A one-dimensional mixture of two Bose gases and three Fermi gases with contact repulsion

Spinless particles fill an infinite line, with ħ = 1, total density 1 and pair potentials λc δ(x − x′). We bound the ground-state energy per particle, E, at λ = 0.02, 0.2, 0.5 and 10.

Species | Density | Mass | c with A | c with B | c with C | c with D | c with E
A (boson) | 0.1 | 1 | 4 | 1 | 1 | 2 | 3
B (boson) | 0.1 | 1 | 1 | 4 | 2 | 3 | 0
C (fermion) | 0.3 | 5 | 1 | 2 | – | 3 | 1
D (fermion) | 0.3 | 1 | 2 | 3 | 3 | – | 1
E (fermion) | 0.2 | 2 | 3 | 0 | 1 | 1 | –

Bounds on E and e(γ) are rounded outwards (lower ones down, upper ones up). Gaps come from the printed numbers.

A Lieb–Liniger gas of density n, inverse mass μ and coupling g has the energy density μn³e(γ)/2, with γ = g/(μn). Here e rises from γ at weak coupling to π²/3, and is enclosed from its integral equation, at the unrounded γ. The lowest state of any symmetry is bosonic, so this is a lower bound for any set of species that share μ and g. Split H into such pieces, where the μ's of those that hold a species add to at most its 1/mass, and the g's of those that hold a pair to at most its λc. The pieces' energies add to a lower bound. Like fermions never meet, so their coupling counts as ∞.

λ | Piece | n | μ | g | γ | e(γ) ≥ | Energy
0.02 | ACDE | 0.9 | 0.013 | 0.02 | 1.71 | 0.9447 | 0.00448
0.02 | ABD | 0.5 | 0.011 | 0.02 | 3.64 | 1.506 | 0.00104
0.02 | BCD | 0.7 | 0.02 | 0.04 | 2.86 | 1.313 | 0.00450
0.02 | AE | 0.3 | 0.025 | 0.04 | 5.33 | 1.822 | 0.00061
0.02 | B | 0.1 | 0.969 | 0.02 | 0.206 | 0.1693 | 0.00008
0.02 | C | 0.3 | 0.167 | ∞ | ∞ | 3.289 | 0.00742
0.02 | D | 0.3 | 0.956 | ∞ | ∞ | 3.289 | 0.04245
0.02 | E | 0.2 | 0.462 | ∞ | ∞ | 3.289 | 0.00608
So E ≥ 0.0666.
0.2 | ACDE | 0.9 | 0.084 | 0.2 | 2.65 | 1.254 | 0.0384
0.2 | ABD | 0.5 | 0.11 | 0.2 | 3.64 | 1.506 | 0.0104
0.2 | BCD | 0.7 | 0.116 | 0.4 | 4.93 | 1.756 | 0.0349
0.2 | AE | 0.3 | 0.25 | 0.4 | 5.33 | 1.822 | 0.0061
0.2 | B | 0.1 | 0.774 | 0.2 | 2.58 | 1.236 | 0.0005
0.2 | D | 0.3 | 0.69 | ∞ | ∞ | 3.289 | 0.0306
0.2 | E | 0.2 | 0.166 | ∞ | ∞ | 3.289 | 0.0022
So E ≥ 0.123.
0.5 | ACDE | 0.9 | 0.1 | 0.5 | 5.56 | 1.855 | 0.0676
0.5 | ABD | 0.5 | 0.27 | 0.5 | 3.70 | 1.521 | 0.0257
0.5 | BCD | 0.7 | 0.095 | 1 | 15.0 | 2.573 | 0.0419
0.5 | AE | 0.3 | 0.395 | 0.998 | 8.42 | 2.185 | 0.0117
0.5 | A | 0.1 | 0.235 | 0.002 | 0.0851 | 0.07503 | 9×10⁻⁶
0.5 | B | 0.1 | 0.635 | 0.5 | 7.87 | 2.134 | 0.0007
0.5 | C | 0.3 | 0.005 | ∞ | ∞ | 3.289 | 0.0002
0.5 | D | 0.3 | 0.535 | ∞ | ∞ | 3.289 | 0.0238
0.5 | E | 0.2 | 0.005 | ∞ | ∞ | 3.289 | 0.0001
So E ≥ 0.171. Unused coupling: AE 0.002.
10 | ACDE | 0.9 | 0.2 | 6.1 | 33.9 | 2.934 | 0.2139
10 | ABD | 0.5 | 0.5 | 10 | 40.0 | 2.984 | 0.0933
10 | ADE | 0.6 | 0.3 | 3.9 | 21.7 | 2.761 | 0.0895
10 | B | 0.1 | 0.5 | 30 | 600 | 3.268 | 0.0008
So E ≥ 0.397. Unused coupling: AA 20, AC 3.9, AE 20, BC 20, BD 20, CD 23.9, CE 3.9.

From above, a group of species shares one Lieb–Liniger wavefunction, with μ averaged over its particles and g over its pairs. Groups that overlap are independent, and add the mean field λc n n′ for each two of their species. Separate domains divide the line; n is then the density inside one, and its energy is weighted by its share.

λ | Group | Domain (share) | n | μ | g | γ | e(γ) ≤ | Energy
0.02 | A | 1 (1) | 0.1 | 1 | 0.08 | 0.800 | 0.5372 | 0.00027
0.02 | B | 1 (1) | 0.1 | 1 | 0.08 | 0.800 | 0.5372 | 0.00027
0.02 | C | 1 (1) | 0.3 | 0.2 | ∞ | ∞ | 3.290 | 0.00888
0.02 | D | 1 (1) | 0.3 | 1 | ∞ | ∞ | 3.290 | 0.04442
0.02 | E | 1 (1) | 0.2 | 0.5 | ∞ | ∞ | 3.290 | 0.00658
Mean field adds 0.01400, so E ≤ 0.0745.
0.2 | A | 1 (1) | 0.1 | 1 | 0.8 | 8.00 | 2.147 | 0.0011
0.2 | B | 1 (1) | 0.1 | 1 | 0.8 | 8.00 | 2.147 | 0.0011
0.2 | C | 1 (1) | 0.3 | 0.2 | ∞ | ∞ | 3.290 | 0.0089
0.2 | D | 1 (1) | 0.3 | 1 | ∞ | ∞ | 3.290 | 0.0444
0.2 | E | 1 (1) | 0.2 | 0.5 | ∞ | ∞ | 3.290 | 0.0066
Mean field adds 0.1400, so E ≤ 0.203.
0.5 | A | 1 (0.35) | 2/7 | 1 | 2 | 7.00 | 2.043 | 0.0083
0.5 | C | 1 (0.35) | 6/7 | 0.2 | ∞ | ∞ | 3.290 | 0.0725
0.5 | B | 2 (0.65) | 2/13 | 1 | 2 | 13.0 | 2.486 | 0.0029
0.5 | D | 2 (0.65) | 6/13 | 1 | ∞ | ∞ | 3.290 | 0.1051
0.5 | E | 2 (0.65) | 4/13 | 0.5 | ∞ | ∞ | 3.290 | 0.0156
Mean field adds 0.1582, so E ≤ 0.363.
10 | A | 1 (0.13) | 10/13 | 1 | 40 | 52.0 | 3.052 | 0.0903
10 | B | 2 (0.23) | 10/23 | 1 | 40 | 92.0 | 3.152 | 0.0298
10 | E | 2 (0.23) | 20/23 | 0.5 | ∞ | ∞ | 3.290 | 0.1244
10 | C | 3 (0.24) | 1.25 | 0.2 | ∞ | ∞ | 3.290 | 0.1542
10 | D | 4 (0.4) | 0.75 | 1 | ∞ | ∞ | 3.290 | 0.2776
So E ≤ 0.677.

Method | λ = 0.02 | λ = 0.2 | λ = 0.5 | λ = 10
E ≥, pieces of one species (0.04 s per λ) | 0.0604 | 0.062 | 0.062 | 0.063
E ≥, pieces of up to two species (0.1 s) | 0.0640 | 0.098 | 0.132 | 0.204
E ≥, pieces of up to three species (0.3 s) | 0.0661 | 0.117 | 0.160 | 0.337
E ≥, pieces of up to four species (0.3 s) | 0.0666 | 0.123 | 0.171 | 0.397
E ≥, pieces of up to five species (0.3 s) | 0.0666 | 0.123 | 0.171 | 0.397
E ≤, all independent | 0.0745 | 0.203 | 0.413 | 7.064
E ≤, one group | 1.0857 | 1.086 | 1.086 | 1.086
E ≤, all apart | 0.4933 | 0.640 | 0.736 | 0.937
E ≤, best grouping | 0.0745 | 0.203 | 0.363 | 0.677
best gap/upper bound | 11% | 39% | 53% | 41%